Ternary alloy on the centred rectangular lattice: how to share the energy among clusters

The infinite centred rectangular lattice consists of the integer points (x, y) with x + y even, with metric R² = x² + 2y². Each site holds an atom X, Y or Z. An X or Y has the energy −μ, and a pair of them has V, labelled by its symmetry class and species. Z has no energy.

class | R² | example | pairs per site
1 | 3 | (0,0) to (1,1) | 2
3 | 8 | (0,0) to (0,2) | 1

Bound the ground-state energy per site, E₀, for (V₁_XX, V₁_YY, V₁_XY, V₃_XX, V₃_YY, V₃_XY, μ_X, μ_Y) = (12, 3, 1, 1, 1, −6, 7, 2), (6, 2, 1, 1, 4, −2, 6, 9) and (5, 3, −3, 3, 1, 2, 2, 7).

With θ and P the fractions of sites and of ordered pairs that hold those species, the energy per site is E = 2V₁_XX P₁_XX + 2V₁_YY P₁_YY + 4V₁_XY P₁_XY + V₃_XX P₃_XX + V₃_YY P₃_YY + 2V₃_XY P₃_XY − μ_X θ_X − μ_Y θ_Y. If a cluster's energy ε averages to E over its symmetry images, then E₀ ≥ min ε. Equal shares divide each coefficient by the number of such terms in the cluster. Optimized shares, from a linear program, move weight between terms that are congruent under the lattice's symmetries. Consistent marginals also allow differences of congruent products that are not in H, which average to zero too. Every bound is checked exactly on all states. The clusters need not be nested, and a site's letter also stands for its value.

sites | cluster | terms in θ_X, θ_Y, P₁_XX, P₁_YY, P₁_XY, P₃_XX, P₃_YY, P₃_XY | states up to symmetry
4 | a (1,−1), b (0,0), c (2,0), d (1,1) | 4, 4, 4, 4, 8, 1, 1, 2 | 36
5 | a (0,0), b (2,0), c (1,1), d (0,2), e (2,2) | 5, 5, 4, 4, 8, 2, 2, 4 | 81
6 | a (1,−1), b (0,0), c (2,0), d (0,2), e (2,2), f (1,3) | 6, 6, 4, 4, 8, 2, 2, 4 | 216
7 | a (1,−1), b (0,0), c (2,0), d (1,1), e (0,2), f (2,2), g (1,3) | 7, 7, 8, 8, 16, 4, 4, 8 | 648

The 4-site cluster can be checked by hand. The table below lists its states up to symmetry, with their sums of the terms in θ_X, θ_Y, P₁_XX, P₁_YY, P₁_XY, P₃_XX, P₃_YY, P₃_XY, and their energies.
For (12, 3, 1, 1, 1, −6, 7, 2), equal shares for (θ_X, θ_Y, P₁_XX, P₁_YY, P₁_XY, P₃_XX, P₃_YY, P₃_XY) are (−7/4, −1/2, 6, 3/2, 1/2, 1, 1, −6), which gives ε₁ ≥ −33/4. Adding (7/8)(aˣ + dˣ) − (7/8)(bˣ + cˣ) + (17/8)(aʸ + dʸ) − (17/8)(bʸ + cʸ) − (5/8)(aʸbˣ + aʸcˣ + bˣdʸ + cˣdʸ) + (5/8)(aˣbʸ + aˣcʸ + bʸdˣ + cʸdˣ) (aˣ is 1 if a holds X, and otherwise 0), which averages to 0, gives ε₁′ ≥ −21/4.
For (6, 2, 1, 1, 4, −2, 6, 9), equal shares are (−3/2, −9/4, 3, 1, 1/2, 1, 4, −2), which gives ε₂ ≥ −29/4. Adding −(5/14)(aˣ + dˣ) + (5/14)(bˣ + cˣ) + (15/28)(aʸ + dʸ) − (15/28)(bʸ + cʸ) − (9/7)(aʸbˣ + aʸcˣ + bˣdʸ + cˣdʸ) + (9/7)(aˣbʸ + aˣcʸ + bʸdˣ + cʸdˣ), which averages to 0, gives ε₂′ ≥ −39/7.
For (5, 3, −3, 3, 1, 2, 2, 7), equal shares are (−1/2, −7/4, 5/2, 3/2, −3/2, 3, 1, 2), which gives ε₃ ≥ −19/2. Adding (1/4)(aʸbˣ + aʸcˣ + bˣdʸ + cˣdʸ) − (1/4)(aˣbʸ + aˣcʸ + bʸdˣ + cʸdˣ), which averages to 0, gives ε₃′ ≥ −17/2.

abcd | sums of its terms | 4ε₁ | 8ε₁′ | 4ε₂ | 14ε₂′ | 4ε₃ | 4ε₃′
ZZZZ | 0, 0, 0, 0, 0, 0, 0, 0 | 0 | 0 | 0 | 0 | 0 | 0
ZZZX | 1, 0, 0, 0, 0, 0, 0, 0 | −7 | −7 | −6 | −26 | −2 | −2
ZZZY | 0, 1, 0, 0, 0, 0, 0, 0 | −2 | 13 | −9 | −24 | −7 | −7
ZZXZ | 1, 0, 0, 0, 0, 0, 0, 0 | −7 | −21 | −6 | −16 | −2 | −2
ZZXX | 2, 0, 1, 0, 0, 0, 0, 0 | 10 | 20 | 0 | 0 | 6 | 6
ZZXY | 1, 1, 0, 0, 1, 0, 0, 0 | −7 | −9 | −13 | −51 | −15 | −14
ZZYZ | 0, 1, 0, 0, 0, 0, 0, 0 | −2 | −21 | −9 | −39 | −7 | −7
ZZYX | 1, 1, 0, 0, 1, 0, 0, 0 | −7 | −19 | −13 | −40 | −15 | −16
ZZYY | 0, 2, 0, 1, 0, 0, 0, 0 | 2 | 4 | −14 | −49 | −8 | −8
ZXXZ | 2, 0, 0, 0, 0, 0, 0, 0 | −14 | −42 | −12 | −32 | −4 | −4
ZXXX | 3, 0, 2, 0, 0, 0, 0, 0 | 27 | 47 | 6 | 26 | 14 | 14
ZXXY | 2, 1, 0, 0, 2, 0, 0, 0 | −12 | −31 | −17 | −78 | −23 | −21
ZXYZ | 1, 1, 0, 0, 0, 0, 0, 0 | −9 | −42 | −15 | −55 | −9 | −9
ZXYX | 2, 1, 1, 0, 1, 0, 0, 0 | 10 | 8 | −7 | −14 | −7 | −8
ZXYY | 1, 2, 0, 1, 1, 0, 0, 0 | −3 | −18 | −18 | −76 | −16 | −15
ZYYZ | 0, 2, 0, 0, 0, 0, 0, 0 | −4 | −42 | −18 | −78 | −14 | −14
ZYYX | 1, 2, 0, 0, 2, 0, 0, 0 | −7 | −31 | −20 | −54 | −28 | −30
ZYYY | 0, 3, 0, 2, 0, 0, 0, 0 | 6 | −5 | −19 | −74 | −9 | −9
XZZX | 2, 0, 0, 0, 0, 1, 0, 0 | −10 | −6 | −8 | −38 | 8 | 8
XZZY | 1, 1, 0, 0, 0, 0, 0, 1 | −33 | −42 | −23 | −78 | −1 | −1
XZXX | 3, 0, 2, 0, 0, 1, 0, 0 | 31 | 69 | 10 | 30 | 26 | 26
XZXY | 2, 1, 1, 0, 1, 0, 0, 1 | −14 | −16 | −15 | −63 | 1 | 2
XZYX | 2, 1, 0, 0, 2, 1, 0, 0 | −8 | −9 | −13 | −27 | −11 | −13
XZYY | 1, 2, 0, 1, 1, 0, 0, 1 | −27 | −42 | −26 | −78 | −8 | −9
XXXX | 4, 0, 4, 0, 0, 1, 0, 0 | 72 | 144 | 28 | 98 | 44 | 44
XXXY | 3, 1, 2, 0, 2, 0, 0, 1 | 5 | 10 | −7 | −48 | 3 | 5
XXYX | 3, 1, 2, 0, 2, 1, 0, 0 | 33 | 66 | 5 | 41 | 7 | 5
XXYY | 2, 2, 1, 1, 2, 0, 0, 1 | −8 | −16 | −18 | −63 | −6 | −6
XYYX | 2, 2, 0, 0, 4, 1, 0, 0 | −6 | −12 | −18 | −16 | −30 | −34
XYYY | 1, 3, 0, 2, 2, 0, 0, 1 | −21 | −42 | −29 | −78 | −15 | −17
YZZY | 0, 2, 0, 0, 0, 0, 1, 0 | 0 | 34 | −2 | 8 | −10 | −10
YZXY | 1, 2, 0, 0, 2, 0, 1, 0 | −3 | 11 | −4 | −30 | −24 | −22
YZYY | 0, 3, 0, 2, 0, 0, 1, 0 | 10 | 37 | −3 | −3 | −5 | −5
YXXY | 2, 2, 0, 0, 4, 0, 1, 0 | −6 | −12 | −6 | −68 | −38 | −34
YXYY | 1, 3, 0, 2, 2, 0, 1, 0 | 7 | 14 | −5 | −41 | −19 | −17
YYYY | 0, 4, 0, 4, 0, 0, 1, 0 | 20 | 40 | −4 | −14 | 0 | 0

For (12, 3, 1, 1, 1, −6, 7, 2), take species Y at (0,0); species X at (0,2); otherwise species Z, with periods (2,2), (2,−2) (4-site cell). Its moments (θ_X, θ_Y, P₁_XX, P₁_YY, P₁_XY, P₃_XX, P₃_YY, P₃_XY) are (1/4, 1/4, 0, 0, 0, 0, 0, 1/4), so E₀ ≤ −21/4. The table gives a lowest state of each cluster under equal shares, and its lower bounds. Gaps, in brackets, are relative to the ordering energy (a uniformly random configuration’s energy minus this one’s), −1/3 + 21/4 = 59/12. Consistent marginals gain nothing over optimized shares on these clusters.

sites | lowest state | equal | optimized
4 | XZZY | −33/4 (61%) | −21/4
5 | XXZYY | −48/5 (88%) | −21/4
6 | ZXXYYX | −55/6 (80%) | −17/2 (66%)
7 | ZXXZYYX | −85/14 (17%) | −21/4

So E₀ = −21/4. On 4 sites equal shares pick XZZY, which, averaged over the cluster's symmetries, gives ⟨bʸ⟩ = 0 but ⟨aʸ⟩ = 1/2, although these are congruent.

For (6, 2, 1, 1, 4, −2, 6, 9), take species X where y ≡ 0, 3 mod 7; species Z for 4, 6; otherwise species Y (7-site cell). Its moments are (2/7, 3/7, 0, 1/7, 1/7, 0, 0, 2/7), so E₀ ≤ −39/7. Gaps, in brackets, are relative to the ordering energy, −8/3 + 39/7 = 61/21. Consistent marginals gain nothing over optimized shares on these clusters. An entry “same” repeats the bound to its left.

sites | lowest state | equal | optimized
4 | XYYY | −29/4 (58%) | −39/7
5 | XXZYY | −8 (84%) | −39/7
6 | ZYYXXY | −15/2 (66%) | same
7 | XYYZXXY | −45/7 (30%) | −39/7

So E₀ = −39/7. On 4 sites equal shares pick XYYY, which gives ⟨aˣbʸ⟩ = 1/2 but ⟨aʸbˣ⟩ = 0.

For (5, 3, −3, 3, 1, 2, 2, 7), take species Y where x ≡ 0 mod 2; otherwise species X (2-site cell). Its moments are (1/2, 1/2, 0, 0, 1/2, 1/2, 1/2, 0), so E₀ ≤ −17/2. Gaps, in brackets, are relative to the ordering energy, −5/3 + 17/2 = 41/6. Consistent marginals gain nothing over optimized shares on these clusters.

sites | lowest state | equal | optimized
4 | YXXY | −19/2 (15%) | −17/2
5 | YYXYY | −11 (37%) | −17/2
6 | XYYYYX | −31/3 (27%) | −17/2
7 | XYYXYYX | −62/7 (5.2%) | −17/2

So E₀ = −17/2.

The linear programs for the two largest clusters took 0.08 s on 6 sites and 0.2 s on 7 sites.